Building Bazley's bound for ¹A₁, ³A₁ and ³B₂ in Li₃⁷⁺ (isosceles triangle with apex angle 30°, R = 0.8 bohr)

Two electrons move in the continuum around fixed nuclei: Li(1) and Li(3) are each a distance R from Li(2), at an angle of 30°, where R = 0.8. In atomic units Ĥ = h₁ + h₂ + 1/r₁₂, with h = −∇²/2 − 3/r_Li(1) − 3/r_Li(2) − 3/r_Li(3). Energies omit the nuclear repulsion, 9/0.4141 + 2·9/0.8 ≈ 44.23. The point group is C2v, with Li(1) at (0, 0.21, −0.26), Li(2) at (0, 0, 0.52) and Li(3) at (0, −0.21, −0.26). In each of the sectors ¹A₁ (totally symmetric), ³A₁ and ³B₂ (transforming like y), the levels are E₀ ≤ E₁ ≤ …, with each multiplet counted once. Which configurations carry the lower bound on E₀?

Bounds are rounded outwards (lower ones down, upper ones up). Gaps and percentages come from the printed numbers.

The states of h below −1.86 are counted by the eigenvalues above 1 of its Birman–Schwinger kernel. Expanding that in 1950 Sturmians, with a bound on the rest, shows that eigenvalue number 31 is at most 0.968, so there are only 30: 13×a₁ + 7×b₂ + 7×b₁ + 3×a₂. Gaussian orbitals |i⟩ approximate those, and 4×a₁ + 2×b₂ + 2×b₁ + a₂ more, marked °, allow for correlation. Bounds on their residuals prove h ≥ Σ eᵢ|i⟩⟨i| − 1.86(1 − P), where P projects on all 39. These are the main ones used below, with their radius about the centre of charge, their mean inverse distance from each kind of centre (which shows where they sit) and their e:

orbital | √⟨r²⟩ | ⟨1/r_Li(1)⟩ | ⟨1/r_Li(2)⟩ | e
1a₁ | 0.465 | 3.15 | 1.52 | −16.179
2a₁ | 0.673 | 1.57 | 3.14 | −10.811
1b₂ | 0.716 | 2.13 | 1.20 | −8.722
3a₁ | 1.2 | 1.26 | 0.89 | −6.089
2b₂ | 1.2 | 1.08 | 1.13 | −4.816
5a₁ | 1.6 | 0.81 | 1.06 | −4.438
3b₂ | 1.7 | 0.89 | 0.67 | −3.972
7a₁ | 2.3 | 0.67 | 0.53 | −3.163
11a₁ | 2.8 | 0.48 | 0.57 | −2.477
7b₂ | 3.0 | 0.51 | 0.42 | −2.295
13a₁ | 3.7 | 0.41 | 0.35 | −1.933
15a₁° | 1.4 | 1.74 | 1.80 | −0.661
9b₂° | 1.4 | 2.59 | 1.07 | −0.424
17a₁° | 1.6 | 2.02 | 1.02 | 0.077

Without repulsion a configuration has its bare energy, the sum of its e. A state with an electron outside P is only known to lie above −16.179 − 1.86 = −18.039, a ceiling on every bound from these orbitals. Bazley's projection restores part of the repulsion: by Cauchy–Schwarz, 1/r₁₂ is at least the operator that is (Q r₁₂ Q)⁻¹ on a set Q of configurations and 0 elsewhere, so that replacement lowers every level. A bound is set either by an eigenvalue of the matrix inside Q or by something left outside. Q starts from the lowest configuration. Each later step adds the lowest one outside if that holds the bound down, and otherwise the one that gains most at that step. The first few give a certificate: with their bare energies D on a diagonal and a rounded matrix M ≥ Q r₁₂ Q, completing squares in D + M⁻¹ − x leaves as many negative ones as there are eigenvalues below x. That is done with the exact M⁻¹ and shown rounded, without terms under 0.0005, and rounding M and x can leave it a little below the table's row for the same configurations. The conclusions use each table's last row, and not these short certificates.

¹A₁ has 17·18/2 (a₁⊗a₁) + 9·10/2 (b₂⊗b₂) + 9·10/2 (b₁⊗b₁) + 4·5/2 (a₂⊗a₂) = 253 configurations. From above, 256 correlated Gaussians give −30.0901, which leaves 2.2679 to recover from bare (1a₁)².

added to Q | its bare energy | bound set by | E₀ ≥ | recovered
(1a₁)² | −16.179 − 16.179 = −32.358 | Q's matrix | −30.564 | 79.1%
1a₁ 3a₁ | −16.179 − 6.089 = −22.268 | Q's matrix | −30.512 | 81.4%
1a₁ 2a₁ | −16.179 − 10.811 = −26.990 | Q's matrix | −30.486 | 82.5%
1a₁ 17a₁° | −16.179 + 0.077 = −16.102 | Q's matrix | −30.462 | 83.6%
1a₁ 7a₁ | −16.179 − 3.163 = −19.342 | Q's matrix | −30.441 | 84.5%
1a₁ 13a₁ | −16.179 − 1.933 = −18.112 | Q's matrix | −30.417 | 85.6%
(1b₂)² | −8.722 − 8.722 = −17.444 | Q's matrix | −30.398 | 86.4%
all 253 |  | Q's matrix | −30.241 | 93.3%

For the first three, with x = −30.489:

rows of M | rows of M⁻¹, to four decimals | diagonal of D + M⁻¹ − x
0.558  −0.138  −0.096 | 1.8856  0.2223  0.2239 | 0.0166
−0.138  1.100  0.070 | 0.2223  0.9408  −0.0602 | 9.1618
−0.096  0.070  0.739 | 0.2239  −0.0602  1.3880 | 4.8870

The quadratic form is about 9.162(v₂ + 0.024v₁ − 0.007v₃)² + 4.887(v₃ + 0.046v₁)² + 0.0008v₁². Outside Q nothing is below (2a₁)² at −21.622, so E₀ ≥ −30.489, against the table's −30.486.

³A₁ has 17·16/2 (a₁⊗a₁) + 9·8/2 (b₂⊗b₂) + 9·8/2 (b₁⊗b₁) + 4·3/2 (a₂⊗a₂) = 214 configurations. From above, 256 correlated Gaussians give −25.7404, which leaves 1.2496 to recover from bare 1a₁ 2a₁.

added to Q | its bare energy | bound set by | E₀ ≥ | recovered
1a₁ 2a₁ | −16.179 − 10.811 = −26.990 | Q's matrix | −25.881 | 88.7%
2a₁ 3a₁ | −10.811 − 6.089 = −16.900 | Q's matrix | −25.861 | 90.3%
1a₁ 5a₁ | −16.179 − 4.438 = −20.617 | Q's matrix | −25.848 | 91.4%
1a₁ 15a₁° | −16.179 − 0.661 = −16.840 | Q's matrix | −25.838 | 92.2%
1a₁ 11a₁ | −16.179 − 2.477 = −18.656 | Q's matrix | −25.829 | 92.9%
2a₁ 17a₁° | −10.811 + 0.077 = −10.734 | Q's matrix | −25.823 | 93.4%
2a₁ 7a₁ | −10.811 − 3.163 = −13.974 | Q's matrix | −25.818 | 93.8%
all 214 |  | Q's matrix | −25.768 | 97.8%

For the first three, with x = −25.85:

rows of M | rows of M⁻¹, to four decimals | diagonal of D + M⁻¹ − x
0.903  −0.155  −0.145 | 1.1439  0.1213  0.0973 | 0.0039
−0.155  1.387  0.093 | 0.1213  0.7367  −0.0320 | 9.6867
−0.145  0.093  1.589 | 0.0973  −0.0320  0.6401 | 5.8731

The quadratic form is about 9.687(v₂ + 0.013v₁ − 0.003v₃)² + 5.873(v₃ + 0.017v₁)² + 0.0007v₁². Outside Q nothing is below 1a₁ 3a₁ at −22.268, so E₀ ≥ −25.85, against the table's −25.848.

³B₂ has 17·9 (a₁⊗b₂) + 9·4 (b₁⊗a₂) = 189 configurations. From above, 256 correlated Gaussians give −23.5314, which leaves 1.3696 to recover from bare 1a₁ 1b₂.

added to Q | its bare energy | bound set by | E₀ ≥ | recovered
1a₁ 1b₂ | −16.179 − 8.722 = −24.901 | Q's matrix | −23.709 | 87.0%
1b₂ 3a₁ | −8.722 − 6.089 = −14.811 | Q's matrix | −23.691 | 88.3%
1a₁ 3b₂ | −16.179 − 3.972 = −20.151 | Q's matrix | −23.675 | 89.5%
1a₁ 9b₂° | −16.179 − 0.424 = −16.603 | Q's matrix | −23.664 | 90.3%
1a₁ 7b₂ | −16.179 − 2.295 = −18.474 | Q's matrix | −23.654 | 91.0%
1a₁ 2b₂ | −16.179 − 4.816 = −20.995 | Q's matrix | −23.646 | 91.6%
1b₂ 17a₁° | −8.722 + 0.077 = −8.645 | Q's matrix | −23.640 | 92.1%
all 189 |  | Q's matrix | −23.565 | 97.5%

For the first three, with x = −23.677:

rows of M | rows of M⁻¹, to four decimals | diagonal of D + M⁻¹ − x
0.840  −0.134  −0.149 | 1.2296  0.1222  0.1106 | 0.0056
−0.134  1.284  0.071 | 0.1222  0.7929  −0.0241 | 9.6589
−0.149  0.071  1.578 | 0.1106  −0.0241  0.6452 | 4.1712

The quadratic form is about 9.659(v₂ + 0.013v₁ − 0.002v₃)² + 4.171(v₃ + 0.027v₁)² + 0.0011v₁². Outside Q nothing is below 1a₁ 2b₂ at −20.995, so E₀ ≥ −23.677, against the table's −23.675.

Taking out of the full Q every configuration with an orbital of one symmetry lowers the bounds by:

orbitals | ¹A₁ | ³A₁ | ³B₂
a₁ | 2.117 (to bare (1a₁)²) | 1.222 (to bare 1a₁ 2a₁) | 1.336 (to bare 1a₁ 1b₂)
b₂ | 0.068 | 0.007 | 1.336 (to bare 1a₁ 1b₂)
b₁ | 0.031 | 0.005 | 0.008
a₂ | 0.001 | under 0.001 | 0.008

The full bounds took 26 s. In the vector that attains each (uncertified), the slack comes from the projected repulsion and from replacing h by e. Those two parts reach from the unrounded bound up to that vector's own true energy, and so need not add up to the gap to the Gaussians' upper bound. That gap is also given relative to the ionization energy (the ion's ground energy, from a separate trial function, less this level's upper bound: −16.173 + 30.090 = 13.917 for ¹A₁, −16.173 + 25.740 = 9.567 for ³A₁, −16.173 + 23.531 = 7.358 for ³B₂).

sector | leading weights | true − projected repulsion | ⟨h₁ + h₂⟩ − bare | gap
¹A₁ | (1a₁)² 0.992, 1a₁ 2a₁ 0.0036, 1a₁ 3a₁ 0.0015 | 2.1998 − 2.0512 = 0.1486 | 0.0143 | 0.1509 (1.1%)
³A₁ | 1a₁ 2a₁ 0.998, 1a₁ 5a₁ 0.00064, 2a₁ 3a₁ 0.00033 | 1.2212 − 1.2063 = 0.0149 | 0.0133 | 0.0276 (0.29%)
³B₂ | 1a₁ 1b₂ 0.995, 1a₁ 3b₂ 0.0016, 1a₁ 2b₂ 0.0012 | 1.3311 − 1.3067 = 0.0244 | 0.0124 | 0.0336 (0.46%)